The quadrupole moment Θ_xx of pyrrolide from energy bounds alone

Pyrrolide, C₄H₄N⁻, is the planar ring N–CH–CH–CH–CH, numbered 1 to 5 in that order. The ring atoms lie on a circle in the yz plane, with z pointing from its centre to N1 and numbers increasing from +z towards +y, and outside bonds are radial. Its bonds, and their symmetric copies, are N1–C2 = 1.35, C2–C3 = 1.41, C3–C4 = 1.42 and C–H = 1.09 Å. Ĥ is the Coulomb Hamiltonian of 6 π electrons (30 more are frozen) in 5 orbitals: π₁² π₂² π₃² of Hartree–Fock (RHF) in cc-pVDZ, and the 2 virtual π combinations closest to the STO-3G space. Its rounded integrals define a finite-basis problem, not the continuum one. Energies are in mEh, with totals counted from E(RHF) = −208.218 Eh. The Fock levels are π₁ −301 (28% on N1), π₂ −90 (36% on N1), π₃ −64 (36% each on C2 and C5), π₄ 567 (36% on N1) and π₅ 576 (36% each on C3 and C4). Percentages are uncertified weights of orbitals on atoms and, below, of vectors in excitations i → a of the RHF determinant (only the largest are listed).

ψ is the lowest of 28 ¹A₁ states (in C₂v), and A is the quadrupole moment Θ_xx, ½Σq(3x² − r²) over all charges q, about the centre of nuclear charge (in ea₀²). Operators are projected on these states. Enclose ⟨A⟩ in ψ from the concavity of the lowest energy of Ĥ + λA, using a sharp floor under the second level and these trial states, found anew at each λ in fixed orbitals: Ritz vectors in the Hartree–Fock determinant's Krylov spaces. Bounds are rounded outwards. Widths are taken from the printed bounds; other table entries, intermediate steps and diagnostics use unrounded values.

As exceptions, the worked example's bounds on ⟨A⟩, its δ, each λ* and ratios quoted in the text come from the printed numbers. The Ritz bound U is rounded up, and Temple's L down.

Shell by shell, RHF gives −4.951 (nuclei and frozen electrons) + 2×0.490 (π₁) + 2×1.097 (π₂) + 2×1.071 (π₃) ≈ 0.37. A's spectrum lies between A₋ = 0.31 and A₊ = 5.52. With ψ as a trial state, the lowest ¹A₁ level of Ĥ + λ(A − 0.37) obeys E₀(λ) ≤ E₀(0) + λ(⟨A⟩ − 0.37). So ⟨A⟩ is enclosed by a Ritz bound U ≥ E₀(0) and Temple's L = E − σ²/(β − E) ≤ E₀(±λ), where E and σ are a trial state's mean energy and spread. β is the second level (at λ = 0, 42% π₃ → π₅) rounded down, and is proved by an untimed Cholesky factorization after lifting the lowest state. λ is in mEh per ea₀².

Krylov 4 (4 functions) has U = −44.7715. At λ = 10, L = −43.82736 − 2.7202²/(316 + 43.82736) ≈ −43.8480, so ⟨A⟩ ≥ 0.37 + (−43.8480 + 44.7715)/10 ≈ 0.462. At λ = −10, L = −45.77835 − 2.8400²/(291 + 45.77835) ≈ −45.8023, so ⟨A⟩ ≤ 0.37 + (−44.7715 + 45.8023)/10 ≈ 0.474.
λ | E | σ | β | L | ⟨A⟩
−50 | −50.5289 | 3.86 | 240 | −50.5803 | ≤ 0.487
−20 | −46.8522 | 3.00 | 279 | −46.8799 | ≤ 0.476
−10 | −45.7783 | 2.84 | 291 | −45.8023 | ≤ 0.474
−5 | −45.2669 | 2.78 | 297 | −45.2896 | ≤ 0.474
−2 | −44.9678 | 2.76 | 301 | −44.9898 | ≤ 0.480
0 | −44.7716 | 2.75 | 303 | −44.7933 | –
2 | −44.5778 | 2.74 | 306 | −44.5992 | ≥ 0.456
5 | −44.2919 | 2.72 | 310 | −44.3129 | ≥ 0.461
10 | −43.8274 | 2.72 | 316 | −43.8480 | ≥ 0.462
20 | −42.9417 | 2.76 | 328 | −42.9623 | ≥ 0.460
50 | −40.6004 | 3.20 | 363 | −40.6257 | ≥ 0.452

Summed over excited states, the uncertified curvature −E₀″(0) is χ = 2×0.0830²/449 (41% π₂ → π₄) + 2×0.156²/567 (72% π₁ → π₄) + 2×0.108²/808 (41% π₂ π₃ → π₄ π₅) + 2×0.427²/899 (18% π₁ π₂ → π₄²) + … ≈ 0.000631. If the uncertainty δ = U − L(0) = 0.0218 and χ stayed constant, ±λ would give a width of 2δ/λ + χλ, which is least, 0.010, at λ* = √(0.0436/0.000631) ≈ 8.3. Of the actual 0.012, rounding aside, about 59% comes from curvature, 27% from the errors of L and the rest from the error of U.

For each trial space, trying round λ in a range set by λ*, the excitation gap and A's spread, and with the width in units of 0.102, the distance from RHF's 0.366 to the uncertified true 0.468:
trial | dimension | ms each | δ | λ* | best λ tried | lower | upper | width
RHF | 1 | <0.1 | 130 | 640 | 1000, −100 | A₋ | 2.8 | 24
Krylov 2 | 2 | 0.1 | 9.5 | 170 | 200, −100 | 0.39 | 0.73 | 3.3
Krylov 4 | 4 | 0.5 | 0.022 | 8.3 | ±10 | 0.462 | 0.474 | 0.12
Krylov 6 | 6 | 0.6 | 0.00026 | 0.91 | ±1 | 0.4669 | 0.4681 | 0.012

From Krylov 4 to Krylov 6, δ shrinks 85-fold and the width 10-fold. The RHF value, 0.36628, is first excluded by Krylov 2, and Krylov 6 proves that correlation in this space raises ⟨A⟩ by 0.1006 to 0.1019 ea₀². Of the uncertified shift, 0.102, changes of occupation (chiefly π₁ −0.023, π₂ −0.037, π₃ −0.038, π₄ +0.052 and π₅ +0.046) supply 0.105. The other −0.003 is off-diagonal, A_pq times the density matrix, with its largest terms from π₁–π₄ (2×0.143×(−0.00791) ≈ −0.0023) and π₁–π₂ (2×0.265×(−0.00250) ≈ −0.0013).